Three different atoms in a one-dimensional trap

Atoms A, B and C of masses 6, 3 and 1 move on a continuous line, each in a harmonic trap with ħ = ω = 1. Pairs repel by gδ(x − x′), with g(AB) = 0, g(AC) = 3 and g(BC) = 3. E is the lowest level of even parity of the internal motion, without the centre of mass's ½.

Bounds are rounded outwards (lower ones down, upper ones up). Gaps come from the printed numbers.

In mass-scaled coordinates this is a plane oscillator, where a pair of reduced mass μ makes a δ line of strength γ = g√μ: 3√(6/7) = 2.7775 for AC and 3√(3/4) = 2.5981 for BC. Each ordering fills a wedge of angle φ, with cos²φ = 2 × (6/7)/6² = 1/21 (77.40°) for BAC, cos²φ = 2 × (3/4)/3² = 1/6 (65.91°) for ABC and cos²φ = (6/7) × (3/4)/1² = 9/14 (36.70°) for ACB. Free levels are 1, 3, 3, 3, 5, 5, 5, 5, …, and hard cores on all three pairs give 1 + 180°/77.40° in BAC, so 1 ≤ E ≤ 3.326.

In the free state with (0, 0) quanta along and across AB, √π V = 2.7775 + 2.5981 ≈ 5.376, so first order estimates 1 + 5.376/√π = 4.033, beyond even the hard-core value.

Weinstein weakens each line by letting it act on only n Hermite modes. With G their free resolvent, each negative eigenvalue of 1/γ + G(ε) is a level lifted above ε. Take ε = 1.97 and the mode exp(−x²/2), which leaves 1.47 for the motion across. On one line G = Γ(−0.485)/2Γ(0.015) = −0.0269. Between lines √π G = Σⱼ C(2j, j) 4⁻ʲ cos²ʲφ/(2j + 1 − ε):
AC and BC: −1/0.97 + (9/28)/1.03 + (243/1568)/3.03 + 0.0830/5.03 + 0.0467/7.03 + …, so the whole series gives G = −0.3603.
On AC and BC, 1/γ + G = [[0.3600 − 0.0269, −0.3603], [−0.3603, 0.3849 − 0.0269]], with eigenvalues −0.015 and 0.706. Of one free level under 1.97, none can stay, so E ≥ 1.97. At 2.02, [[0.378, −0.322], [−0.322, 0.403]] lifts zero of one, too few.

Rayleigh–Ritz with polynomials in each wedge's polar coordinates gives upper bounds. Gaps are relative to the shift from 1, about 1.00.
n | trial functions | lower | upper | gap | time
1 | 7 | 1.978 | 2.011 | 3.3% | 40 ms
2 | 19 | 2.0004 | 2.0055 | 0.51% | 50 ms
4 | 61 | 2.0034 | 2.0047 | 0.13% | 50 ms
8 | 127 | 2.00421 | 2.00457 | 0.036% | 90 ms
16 | 271 | 2.00443 | 2.00456 | 0.013% | 0.19 s
32 | 433 | 2.004515 | 2.004559 | 0.0044% | 0.58 s
So 2.004515 ≤ E ≤ 2.004559. Eight modes give 1.653 without AC (whose trial ⟨V⟩ is 0.119) and 1.670 without BC (whose trial ⟨V⟩ is 0.119).

The same methods enclose the other low levels of this symmetry.
level | free | bounds (lower at n = 8) | all cores hard
second | 3 | [3.324616, 3.324621] | 1 + 180°/65.91° ≈ 3.731 in ABC
third | 3 | [3.89230, 3.89306] | 3 + 180°/77.40° ≈ 5.326 in BAC
fourth | 3 | [4.196694, 4.196793] | 1 + 360°/77.40° ≈ 5.651 in BAC
fifth | 5 | [5.171448, 5.171450] | 3 + 180°/65.91° ≈ 5.731 in ABC
sixth | 5 | [5.299963, 5.299981] | 1 + 180°/36.70° ≈ 5.905 in ACB

Scaling all couplings:
g(AC), g(BC) | lower at n = 16 | upper
0.3, 0.3 | 1.2639026 | 1.2639052
1.5, 1.5 | 1.795956 | 1.796020
6, 6 | 2.12835 | 2.12853
30, 30 | 2.23056 | 2.23083